A sum of squares for free fermions on an infinite chain of corner-sharing tetrahedra

The c are fermion operators, and n = c†c. The number of particles is free. H is the sum of h over all shifts of the site numbers by multiples of 3. Enclose the ground-state energy per cell, e₀, for
  (a) h = −(c†₁c₂ + c†₁c₃ + 2c†₁c₄ + c†₂c₃ + 3c†₂c₄ + 3c†₃c₄ + h.c.)
  (b) h = n₂ + n₃ − (2c†₁c₂ + 2c†₁c₃ + c†₁c₄ + 2c†₂c₃ + 2c†₂c₄ + 2c†₃c₄ + h.c.)

Bounds are rounded outwards (lower ones down, upper ones up). Percentages come from the rounded numbers as printed.

(a) The aim is to write the energy as a constant plus squares A†A, whose means cannot be negative. H is unchanged by complex conjugation and shifts. Average the ground state over the group that these generate, and write ≃ between operators that then have equal means. Then h ≃ −2c†₁c₂ − 2c†₁c₃ − 4c†₁c₄ − 2c†₂c₃ − 6c†₂c₄ − 6c†₃c₄. Take
  A₁ = c₂ − c₃
    A₁†A₁ = n₂ + n₃ − (c†₂c₃ + h.c.) ≃ n₂ + n₃ − 2c†₂c₃
  A₂ = 2c₁ + 4c₂ + 4c₃ − 7c₄ + c₅ + c₆
    A₂†A₂ = 4n₁ + 16n₂ + 16n₃ + 49n₄ + n₅ + n₆ + (8c†₁c₂ + 8c†₁c₃ − 14c†₁c₄ + 2c†₁c₅ + 2c†₁c₆ + 16c†₂c₃ − 28c†₂c₄ + 4c†₂c₅ + 4c†₂c₆ − 28c†₃c₄ + 4c†₃c₅ + 4c†₃c₆ − 7c†₄c₅ − 7c†₄c₆ + c†₅c₆ + h.c.) ≃ 53n₁ + 17n₂ + 17n₃ + 2c†₁c₂ + 2c†₁c₃ − 28c†₁c₄ + 4c†₁c₅ + 4c†₁c₆ + 34c†₂c₃ − 56c†₂c₄ + 8c†₂c₅ + 8c†₂c₆ − 56c†₃c₄ + 8c†₃c₅ + 8c†₃c₆
  A₃ = 4c†₁ + 6c†₂ + 6c†₃ + 8c†₄ + c†₅ + c†₆
    A₃†A₃ = 154 − 16n₁ − 36n₂ − 36n₃ − 64n₄ − n₅ − n₆ − (24c†₁c₂ + 24c†₁c₃ + 32c†₁c₄ + 4c†₁c₅ + 4c†₁c₆ + 36c†₂c₃ + 48c†₂c₄ + 6c†₂c₅ + 6c†₂c₆ + 48c†₃c₄ + 6c†₃c₅ + 6c†₃c₆ + 8c†₄c₅ + 8c†₄c₆ + c†₅c₆ + h.c.) ≃ 154 − 80n₁ − 37n₂ − 37n₃ − 64c†₁c₂ − 64c†₁c₃ − 64c†₁c₄ − 8c†₁c₅ − 8c†₁c₆ − 74c†₂c₃ − 96c†₂c₄ − 12c†₂c₅ − 12c†₂c₆ − 96c†₃c₄ − 12c†₃c₅ − 12c†₃c₆
Let W = 23A₁†A₁ + 3A₂†A₂ + 2A₃†A₃, and compare it with the energy term by term:
operator | coefficient in W | in 60h
c†₁c₂ | 3·2 + 2·(−64) = −122 | −120
c†₁c₃ | 3·2 + 2·(−64) = −122 | −120
c†₁c₄ | 3·(−28) + 2·(−64) = −212 | −240
c†₂c₃ | 23·(−2) + 3·34 + 2·(−74) = −92 | −120
c†₂c₄ | 3·(−56) + 2·(−96) = −360 | −360
c†₃c₄ | 3·(−56) + 2·(−96) = −360 | −360
n₂ | 23 + 3·17 + 2·(−37) = 0 | 0
n₃ | 23 + 3·17 + 2·(−37) = 0 | 0
n₁ | 3·53 + 2·(−80) = −1 | 0
c†₁c₅ | 3·4 + 2·(−8) = −4 | 0
c†₁c₆ | 3·4 + 2·(−8) = −4 | 0
c†₂c₅ | 3·8 + 2·(−12) = 0 | 0
c†₂c₆ | 3·8 + 2·(−12) = 0 | 0
c†₃c₅ | 3·8 + 2·(−12) = 0 | 0
c†₃c₆ | 3·8 + 2·(−12) = 0 | 0
1 | 2·154 = 308 | 0
So 60h ≃ W − 308 + n₁ + 2c†₁c₂ + 2c†₁c₃ − 28c†₁c₄ + 4c†₁c₅ + 4c†₁c₆ − 28c†₂c₃. As ⟨W⟩ ≥ 0 and products of n's have means in [0, 1] and the other terms in [−½, ½], e₀ ≥ (−308 − 1 − 1 − 14 − 2 − 2 − 14)/60 = −57/10 = −5.7.

For an upper bound, take the state (unnormalized; a ket lists its sites' occupations, and its own creation operators stand in the order of those sites), repeated every three sites:
  4|100⟩ + 4|010⟩ + 5|001⟩ on sites 2, 3 and 4, with ⟨c†₂c₃⟩ = 16/57, ⟨c†₂c₄⟩ = ⟨c†₃c₄⟩ = 20/57
The blocks are created one after another. Between two of them, hopping has mean 0, and densities are independent. This gives −2·(16/57) − 12·(20/57) = −272/57 from the hopping. So ⟨h⟩ = −272/57 ≤ −4.7719.

Hence −5.7 ≤ e₀ ≤ −4.7719, a gap of 19% of the energy that the trial state gains by hopping (4.772). A ring of 12 sites gives −5.157 (uncertified).

(b) Average as before. Then h ≃ n₂ + n₃ − 4c†₁c₂ − 4c†₁c₃ − 2c†₁c₄ − 4c†₂c₃ − 4c†₂c₄ − 4c†₃c₄. Take
  A₁ = c₁ + 2c₂ + 2c₃ − 6c₄ + 3c₅ + 3c₆
    A₁†A₁ = n₁ + 4n₂ + 4n₃ + 36n₄ + 9n₅ + 9n₆ + (2c†₁c₂ + 2c†₁c₃ − 6c†₁c₄ + 3c†₁c₅ + 3c†₁c₆ + 4c†₂c₃ − 12c†₂c₄ + 6c†₂c₅ + 6c†₂c₆ − 12c†₃c₄ + 6c†₃c₅ + 6c†₃c₆ − 18c†₄c₅ − 18c†₄c₆ + 9c†₅c₆ + h.c.) ≃ 37n₁ + 13n₂ + 13n₃ − 32c†₁c₂ − 32c†₁c₃ − 12c†₁c₄ + 6c†₁c₅ + 6c†₁c₆ + 26c†₂c₃ − 24c†₂c₄ + 12c†₂c₅ + 12c†₂c₆ − 24c†₃c₄ + 12c†₃c₅ + 12c†₃c₆
  A₂ = c₂ − c₃
    A₂†A₂ = n₂ + n₃ − (c†₂c₃ + h.c.) ≃ n₂ + n₃ − 2c†₂c₃
  A₃ = 4c†₁ + 6c†₂ + 6c†₃ + 5c†₄
    A₃†A₃ = 113 − 16n₁ − 36n₂ − 36n₃ − 25n₄ − (24c†₁c₂ + 24c†₁c₃ + 20c†₁c₄ + 36c†₂c₃ + 30c†₂c₄ + 30c†₃c₄ + h.c.) ≃ 113 − 41n₁ − 36n₂ − 36n₃ − 48c†₁c₂ − 48c†₁c₃ − 40c†₁c₄ − 72c†₂c₃ − 60c†₂c₄ − 60c†₃c₄
  A₄ = c†₁ + 2c†₂ + 2c†₃ + 3c†₄ + c†₅ + c†₆
    A₄†A₄ = 20 − n₁ − 4n₂ − 4n₃ − 9n₄ − n₅ − n₆ − (2c†₁c₂ + 2c†₁c₃ + 3c†₁c₄ + c†₁c₅ + c†₁c₆ + 4c†₂c₃ + 6c†₂c₄ + 2c†₂c₅ + 2c†₂c₆ + 6c†₃c₄ + 2c†₃c₅ + 2c†₃c₆ + 3c†₄c₅ + 3c†₄c₆ + c†₅c₆ + h.c.) ≃ 20 − 10n₁ − 5n₂ − 5n₃ − 10c†₁c₂ − 10c†₁c₃ − 6c†₁c₄ − 2c†₁c₅ − 2c†₁c₆ − 10c†₂c₃ − 12c†₂c₄ − 4c†₂c₅ − 4c†₂c₆ − 12c†₃c₄ − 4c†₃c₅ − 4c†₃c₆
Let W = 5A₁†A₁ + 134A₂†A₂ + A₃†A₃ + 15A₄†A₄:
operator | in W | in 90h
c†₁c₂ | 5·(−32) − 48 + 15·(−10) = −358 | −360
c†₁c₃ | 5·(−32) − 48 + 15·(−10) = −358 | −360
c†₁c₄ | 5·(−12) − 40 + 15·(−6) = −190 | −180
c†₂c₃ | 5·26 + 134·(−2) − 72 + 15·(−10) = −360 | −360
c†₂c₄ | 5·(−24) − 60 + 15·(−12) = −360 | −360
c†₃c₄ | 5·(−24) − 60 + 15·(−12) = −360 | −360
n₂ | 5·13 + 134 − 36 + 15·(−5) = 88 | 90
n₃ | 5·13 + 134 − 36 + 15·(−5) = 88 | 90
n₁ | 5·37 − 41 + 15·(−10) = −6 | 0
c†₁c₅ | 5·6 + 15·(−2) = 0 | 0
c†₁c₆ | 5·6 + 15·(−2) = 0 | 0
c†₂c₅ | 5·12 + 15·(−4) = 0 | 0
c†₂c₆ | 5·12 + 15·(−4) = 0 | 0
c†₃c₅ | 5·12 + 15·(−4) = 0 | 0
c†₃c₆ | 5·12 + 15·(−4) = 0 | 0
1 | 113 + 15·20 = 413 | 0
So 90h ≃ W − 413 + 6n₁ + 2n₂ + 2n₃ − 2c†₁c₂ − 2c†₁c₃ + 10c†₁c₄. Thus e₀ ≥ (−413 − 1 − 1 − 5)/90 = −14/3 ≥ −4.6667.

For an upper bound, take the state, repeated every three sites:
  5|100⟩ + 4|010⟩ + 4|001⟩ on sites 1, 2 and 3, with ⟨c†₁c₂⟩ = ⟨c†₁c₃⟩ = 20/57, ⟨c†₂c₃⟩ = ⟨n₂⟩ = ⟨n₃⟩ = 16/57
This gives −8·(20/57) − 4·(16/57) = −224/57 from the hopping and 2·(16/57) = 32/57 from the site terms. So ⟨h⟩ = −64/19 ≤ −3.3684.

Hence −4.6667 ≤ e₀ ≤ −3.3684, a gap of 33% of the energy that the trial state gains by hopping (3.930). A ring of 12 sites gives −4.310.